Local-energy lower bounds in the Pᵉ sector of charges −2, −1, +3 with masses 1, 3, ∞

Particles 1, 2 and 3 have charges −2, −1, +3 and masses 1, 3, ∞, and move in continuous space. With ħ = 1,
H = p₁²/2 + p₂²/6 − 6/r₁ − 3/r₂ + 2/r₁₂,
where r₁ and r₂ are measured from particle 3.
The Pᵉ sector has L = 1 and even parity. It has no s orbitals, so its continuum starts at E∞ = −4.5, the 2p energy of the pair (1, 3). Bound the bottom E₁ of its spectrum from below without knowing any higher level, with gaps relative to the binding energy B = E∞ − E₁.

Bounds and the final range are rounded outwards (lower ends down, upper ends up). Gaps come from the printed numbers.

Barta's inequality. Every function of the sector with L_z = 1 is A times a function of r₁, r₂, r₁₂, with wⱼ = xⱼ + iyⱼ and A = w₁z₂ − z₁w₂. Take φ = N exp(−S) with N = A, which needn't be normalizable. Writing ψ = φf gives ⟨H⟩ = ∫ |φ|² Σᵢ|∇ᵢf|²/(2mᵢ) + ⟨Hφ/φ⟩, so E₁ is at least the infimum of the local energy Hφ/φ = V + Σᵢ(ΔᵢS − |∇ᵢS|² + 2∇ᵢS·∇ᵢN/N)/(2mᵢ), as the kinetic energy annihilates N. The poles of the potential V cancel if S's slope in each distance is exactly that pair's reduced mass times its attraction, divided by 1 plus the order of N's zero where that pair meets, here 1 × 6/2, 3 × 3/2 and −0.75 × 2/2. That gives S₀ = 3r₁ + 4.5r₂ − 0.75r₁₂ and, with θᵢ the angle at particle i,
Hφ/φ = −8.25 + 2.25 cos θ₁ + 1.125 cos θ₂.
This is least on a straight line, since a stationary triangle would need all three cosines' coefficients to share a strict sign. With particle 1, 2 or 3 in the middle it is −9.375, −7.125 or −4.875, so E₁ ≥ −9.375. Dropping the repulsion gives −7.875, which is better. From above, 126 Hylleraas terms give E₁ ≤ −5.7843, which sets the scale B ≈ 1.284.

Cubic corrections. Take S = S₀ + P/(ℓ² + r₁² + r₂²) with ℓ = 2, where the cubic P leaves those slopes unchanged wherever two particles meet. Hφ/φ is concave in P, so the best P solves a convex problem. Its terms were dropped one at a time, always the one least missed on a sample of triangles. The table admits them in the reverse order, and gives the best bound so far:
term added | E₁ ≥ | gap/B
r₂(r₁² − r₁₂²) | −9.375 | 2.8
r₁₂² | −8.55 | 2.2
r₁³ | −7.85 | 1.6
r₂³ | −7.62 | 1.4
r₁₂³ | −7.2 | 1.1
r₁(r₂² − r₁₂²) | −7.01 | 0.95
[r₁r₂(r₁ + r₂ − r₁₂) + r₁₂(r₁² + r₂²)/2] | −6.724 | 0.73
r₁² | −6.629 | 0.66
r₁₂(r₁² − r₂²) | −6.468 | 0.53
r₂² | −6.456 | 0.52
With all the terms, ℓ = 0.4 gives −6.714, ℓ = 0.8 gives −6.569 and ℓ = 4 gives −6.661.

Certificates. Clearing denominators turns Hφ/φ − E into a polynomial of degree 11, and its Bernstein coefficients are checked to be nonnegative on boxes of size and shape that cover all triangles, however large. With P's coefficients rounded, which can cost a little,
P = r₁₂² − 0.37r₁³ − 0.27r₂(r₁² − r₁₂²) proves E₁ ≥ −7.87;
P = 1.6r₁₂² − 0.79r₁³ − 1.5r₂³ − 0.34r₁₂³ − 0.66r₂(r₁² − r₁₂²) proves E₁ ≥ −7.26;
P = 1.49r₁² + 0.93r₁₂² − 1.8r₁³ − 2.56r₂³ − 0.764r₁₂³ − 1.39r₁(r₂² − r₁₂²) − 0.67r₂(r₁² − r₁₂²) − 0.888r₁₂(r₁² − r₂²) + 1.05[r₁r₂(r₁ + r₂ − r₁₂) + r₁₂(r₁² + r₂²)/2] proves E₁ ≥ −6.472. On a few triangles, the local energy of S₀ compares as follows with that for the last P, whose three parts use the unrounded slopes:
r₁, r₂, r₁₂ | Hφ/φ for S₀ | S's three slopes | V | terms linear in S | quadratic term | Hφ/φ
0.7, 1.4, 0.7 | −9.38 | 2.98, 2.82, −0.0652 | −7.857 | 9.712 | −5.906 | −4.051
0.7, 1.4, 1.4 | −6.70 | 2.97, 3.09, 0.0291 | −9.286 | 9.535 | −6.045 | −5.796
0.7, 3.5, 4.2 | −4.88 | 3.41, 2.60, −0.164 | −8.95 | 10.12 | −6.25 | −5.08
1.4, 0.7, 0.7 | −7.13 | 2.14, 4.10, −0.361 | −5.71 | 5.04 | −4.91 | −5.58
1.4, 2.1, 2.8 | −5.72 | 2.70, 2.93, 0.0647 | −5.00 | 4.18 | −5.26 | −6.08
2.8, 3.5, 0.7 | −9.38 | 2.87, 2.26, −0.207 | −0.14 | 2.00 | −5.43 | −3.57
3.5, 1.4, 2.8 | −6.52 | 1.04, 4.46, −0.0409 | −3.14 | 2.43 | −3.83 | −4.54
4.2, 5.6, 7 | −6.00 | 2.33, 2.78, 0.159 | −1.68 | 1.15 | −4.36 | −4.89

What holds the cubic bound down at ℓ = 2. The dual optimum (uncertified) is a distribution over the triangles where Hφ/φ is least. Each row merges nearby triangles and shows the heaviest:
weight | r₁, r₂, r₁₂
54% | 0.99, 0.96, 1.65
22% | 0.995, 0.119, 0.876 (flat)
9% | 0.373, 0.373, ≈ 0 (flat)
5% | infinitely large, as 0.23 : 0.95 : 1.00
4% | infinitely large, as ≈ 0 : 1.00 : 1.00 (flat)
4% | infinitely large, as 1.00 : 1.00 : ≈ 0 (flat)
2% | all others

Higher degrees. Take S = S₀ + P/(ℓ² + r₁² + r₂²)ⁿ, with P of degree 2n + 1 and ℓ from a coarse scan:
n | coefficients | ℓ | E₁ ≥ | gap/B | seconds
1 | 10 | 2 | −6.456 | 0.52 | 1
2 | 40 | 1 | −5.8828 | 0.077 | 10
3 | 98 | 1 | −5.7965 | 0.0095 | 50
So −5.7965 ≤ E₁ ≤ −5.7843. The binding energy lies between 1.2843 and 1.2965.